A wire network of seven cells at flux 1/2 per square

1 2 · · ·
1 3 3 3 ·
1 3 3 3 ·
4 5 3 6 7

Equal digits mark the unit squares of one cell, and thin wires follow the cells' outlines. With f = 1/2 flux quanta per square, bound the lowest eigenvalue λ of (−i d/ds − a)², where a is the vector potential along a wire and junctions are Kirchhoff. In a superconductor, λ sets the Little–Parks shift of Tc.

Bounds are rounded outwards (lower ones down, upper ones up). Percentages come from the printed bounds.

From the picture's lower left corner, the junctions are at A(1, 4), B(1, 3), C(2, 3), D(0, 1), E(1, 1), F(4, 1), G(1, 0), H(2, 0), I(3, 0), J(4, 0). A ring of length P whose flux is δ from an integer costs at least (2πδ/P)². Share out each wire's kinetic energy among rings:

cells enclosed | wires | P | flux | level | share | share×level ≥
1 | AB AD BE DE | 8 | 3/2 | π²/64 | 1/3 | 0.0514
2 | AB AC BC | 4 | 1/2 | π²/16 | 1/6 | 0.1028
3 | BC BE CF EH FI HI | 12 | 7/2 | π²/144 | 1/2 | 0.0342
4 | DE DG EG | 4 | 1/2 | π²/16 | 1/6 | 0.1028
5 | EG EH GH | 4 | 1/2 | π²/16 | 1/6 | 0.1028
6 | FI FJ IJ | 4 | 1/2 | π²/16 | 1/6 | 0.1028
7 | FJ FJ′ | 4 | 1/2 | π²/16 | 1/6 | 0.1028
3, 5, 6 | BC BE CF EG FJ GH HI IJ | 12 | 9/2 | π²/144 | 1/6 | 0.0114
1, 2, 3, 4, 5 | AC AD CF DG FI GH HI | 16 | 13/2 | π²/256 | 1/3 | 0.0128

No wire's shares may exceed 1 in all, and each wire collects share×level from every ring through it. The phase θ is for later.

wire | cells beside it | ℓ | θ = 2πf∫x dy | share used | cost per probability
AB | 1, 2 | 1 | −π | 1/2 | 0.0514 + 0.1028 = 0.1542
AC | 2 | 2 | −2π | 1/2 | 0.1028 + 0.0128 = 0.1156
AD | 1 | 4 | 0 | 2/3 | 0.0514 + 0.0128 = 0.0642
BC | 2, 3 | 1 | 0 | 5/6 | 0.1028 + 0.0342 + 0.0114 = 0.1484
BE | 1, 3 | 2 | −2π | 1 | 0.0514 + 0.0342 + 0.0114 = 0.0970
CF | 3 | 4 | −8π | 1 | 0.0342 + 0.0114 + 0.0128 = 0.0584
DE | 1, 4 | 1 | 0 | 1/2 | 0.0514 + 0.1028 = 0.1542
DG | 4 | 2 | 0 | 1/2 | 0.1028 + 0.0128 = 0.1156
EG | 4, 5 | 1 | −π | 1/2 | 0.1028 + 0.1028 + 0.0114 = 0.2170
EH | 3, 5 | 2 | −2π | 2/3 | 0.0342 + 0.1028 = 0.1370
FI | 3, 6 | 2 | −3π | 1 | 0.0342 + 0.1028 + 0.0128 = 0.1498
FJ | 6, 7 | 1 | −4π | 1/2 | 0.1028 + 0.1028 + 0.0114 = 0.2170
FJ′ | 7 | 3 | −5π | 1/6 | 0.1028
GH | 5 | 1 | 0 | 2/3 | 0.1028 + 0.0114 + 0.0128 = 0.1270
HI | 3 | 1 | 0 | 1 | 0.0342 + 0.0114 + 0.0128 = 0.0584
IJ | 6 | 1 | 0 | 1/3 | 0.1028 + 0.0114 = 0.1142

The cheapest wire bounds the whole, so λ ≥ 0.0584, set by CF and HI. From above, London's trial state has constant modulus. If its phase winds (2, 0, 3, 0, 1, 1, 0) times around the cells, its loop currents 2πj obey Kirchhoff's equations, with lengths as resistances and winding − flux as the source:

8j₁ − j₂ − 2j₃ − j₄ = 2 − 3/2
−j₁ + 4j₂ − j₃ = −1/2
−2j₁ − j₂ + 12j₃ − 2j₅ − 2j₆ = 3 − 7/2
−j₁ + 4j₄ − j₅ = −1/2
−2j₃ − j₄ + 4j₅ = 1 − 1/2
−2j₃ + 4j₆ − j₇ = 1 − 1/2
−j₆ + 4j₇ = −1/2

Thus j ≈ (0.031807, −0.120927, −0.015514, −0.093587, 0.093846, 0.091726, −0.102069), and Σj×(right side) ≈ 0.27474. Times 4π², over the total length 29, this gives λ ≤ 0.3741. The windings (2, 0, 4, 1, 0, 0, 1) give the next-lowest value, 0.4009.

Solving on each wire gives an exact count. The levels below k² number Σ⌊kℓ/π⌋ plus the negative pivots of the Hermitian matrix with diagonal Σ cot kℓ and off-diagonals −Σexp(iθ)/sin kℓ.

Here every kℓ is below π, so only the pivots count.

k | pivots, A to J | count
0.4927 | 2.10, 2.26, 1.05, 0.984, 1.53, 0.622, 2.87, 1.20, 1.66, 0.043 | 0
0.4928 | 2.10, 2.26, 1.05, 0.982, 1.53, 0.614, 2.87, 1.16, 1.65, −0.075 | 1

The count gives 0.242753 ≤ λ ≤ 0.242852. The rings reach 24% of that upper bound, and London's exceeds it by 54%.

The three methods at this and other fields:

flux f | rings' bound, best shares | λ | London's bound | windings
1/20 | 0.0193 | 0.0405 to 0.0406 | 0.0476 | (0, 0, 0, 0, 0, 0, 0)
1/10 | 0.0246 | 0.0420 to 0.0421 | 0.0451 | (0, 0, 1, 0, 0, 0, 0)
1/5 | 0.0379 | 0.109 to 0.110 | 0.123 | (1, 0, 2, 0, 0, 0, 0)
3/10 | 0.0386 | 0.141 to 0.142 | 0.220 | (1, 0, 3, 0, 0, 0, 0)
2/5 | 0.0359 | 0.209 to 0.210 | 0.355 | (1, 0, 3, 1, 0, 1, 0)
1/2 | 0.0593 | 0.242753 to 0.242852 | 0.375 | (2, 0, 3, 0, 1, 1, 0)